Is there a gap in a weighted Motzkin chain?

Each site of an infinite chain has the states |0⟩, |u⟩, |d⟩, and H = Σhᵢ, where hᵢ acts on 2 consecutive sites as P₁ + P₂ + P₃, with orthogonal projectors on
P₁: |0u⟩ − 2|u0⟩
P₂: |d0⟩ − 2|0d⟩
P₃: 2|00⟩ − |ud⟩
Bound Δ, the infimum of the positive spectrum over all finite defects and domain walls between zero-energy states.

All bounds are rounded outwards (lower ones down, upper ones up). The percentage width comes from the printed bounds.

The moves conserve the count N(u) − N(d). Up to period 3, the repeating patterns on which no term acts are u and d.

Upper bounds. H maps a finite defect in such patterns only to other shapes and positions of it, and any positive level among these is at least Δ (z is the Bloch phase per step, tried at ±1). A search of hundreds of defects for low levels gave these examples:
- …uuu 0 uuu… only hops, in steps of 1. On it 5H = 5 − 2z − 2z⁻¹. At z = 1 this is 1/5.
- …uuu d uuu… reaches more than 1000 shapes. Keeping 3, 10, 40, 200, 1000 of them, always adding the narrowest neighbour (widths up to 3, 10, 40, 200, 1000), and minimizing ⟨H²⟩/⟨H⟩, which ignores zero modes, gives Δ ≤ 0.106, 0.0766, 0.0766, 0.0766, 0.0766, the last at z = 1.

On 3 sites, h₁+h₂ splits the strings on which it acts into connected classes:
000 0ud u0d ud0: [[8,−2,0,−2], [−2,2,−2,0], [0,−2,8,−2], [−2,0,−2,2]]/5, eigenvalues 0, 2/5, 8/5, 2
00u 0u0 u00 uud udu (and 1 more with this spectrum): [[5,−2,0,0,−2], [−2,5,−2,0,0], [0,−2,8,−2,0], [0,0,−2,1,0], [−2,0,0,0,1]]/5, characteristic polynomial x(625x⁴ − 2500x³ + 3150x² − 1300x + 89), eigenvalues 0, 0.0847, 0.650, 1.35, 1.92
0uu u0u uu0 (and 1 more with this spectrum): [[1,−2,0], [−2,5,−2], [0,−2,4]]/5, eigenvalues 0, 3/5, 7/5
0du d0u du0: [[4,−2,0], [−2,2,−2], [0,−2,4]]/5, eigenvalues 0, 4/5, 6/5

Lower bounds. Let εₘ be the least nonzero level of m consecutive terms with open ends. Terms more than 1 apart commute, so their products are ≥ 0, and ‖h‖ ≤ 1. Squaring the block and adding its translates, as Knabe did, then gives Δ ≥ (mεₘ − 1)/(m − 1), which no length below makes positive. More flexibly, a semidefinite program makes Σᵢⱼhᵢhⱼ/(m − |i − j|) − γΣhᵢ/m + Y⊗1 − 1⊗Y ≥ 0 on the block, where Y acts on the excited states of m − 1 terms, within each class of strings that they connect. Over all translates Y cancels and only distant products are missing, so H² ≥ γH and Δ ≥ γ.
m | largest matrix | εₘ ≥ | in the class of | unknowns in Y | γ | seconds
2 | 5 | 0.0847 | 00u | 3 | fails (≈ −0.73) | 0.02
3 | 12 | 0.0584 | 000u | 35 | fails (≈ −0.076) | 0.04
4 | 30 | 0.0569 | 0000u | 300 | 0.0230 | 0.2
5 | 76 | 0.0498 | 00000u | 2394 | 0.0346 | 6
6 | 196 | 0.0483 | 000000u | – | not run | 0.2

What mattered at m = 4. Each version of that inequality is limited by a worst block state (uncertified), whose products at distance 0, 1, … add up to about the best γ, in units of its energy. With Y = 0 it has 16, 34, 34, 16% of its energy on successive terms (averaged over degenerate states), whereas Y forces equal shares.
version | % of its energy in the leading parts of h | products by distance | γ
Y = 0 | P₃: 34, P₁: 33, P₂: 33 | 1.000, −1.231, ≈0, ≈0 | none
no products beyond distance 1 | P₃: 38, P₁: 31, P₂: 31 | 1.000, −1.336 | none
full | P₁: 34, P₂: 34, P₃: 32 | 1.0000, −1.0801, 0.1015, 0.0017 | 0.0230

So 0.0346 ≤ Δ ≤ 0.0766, a width of 55% of the upper bound.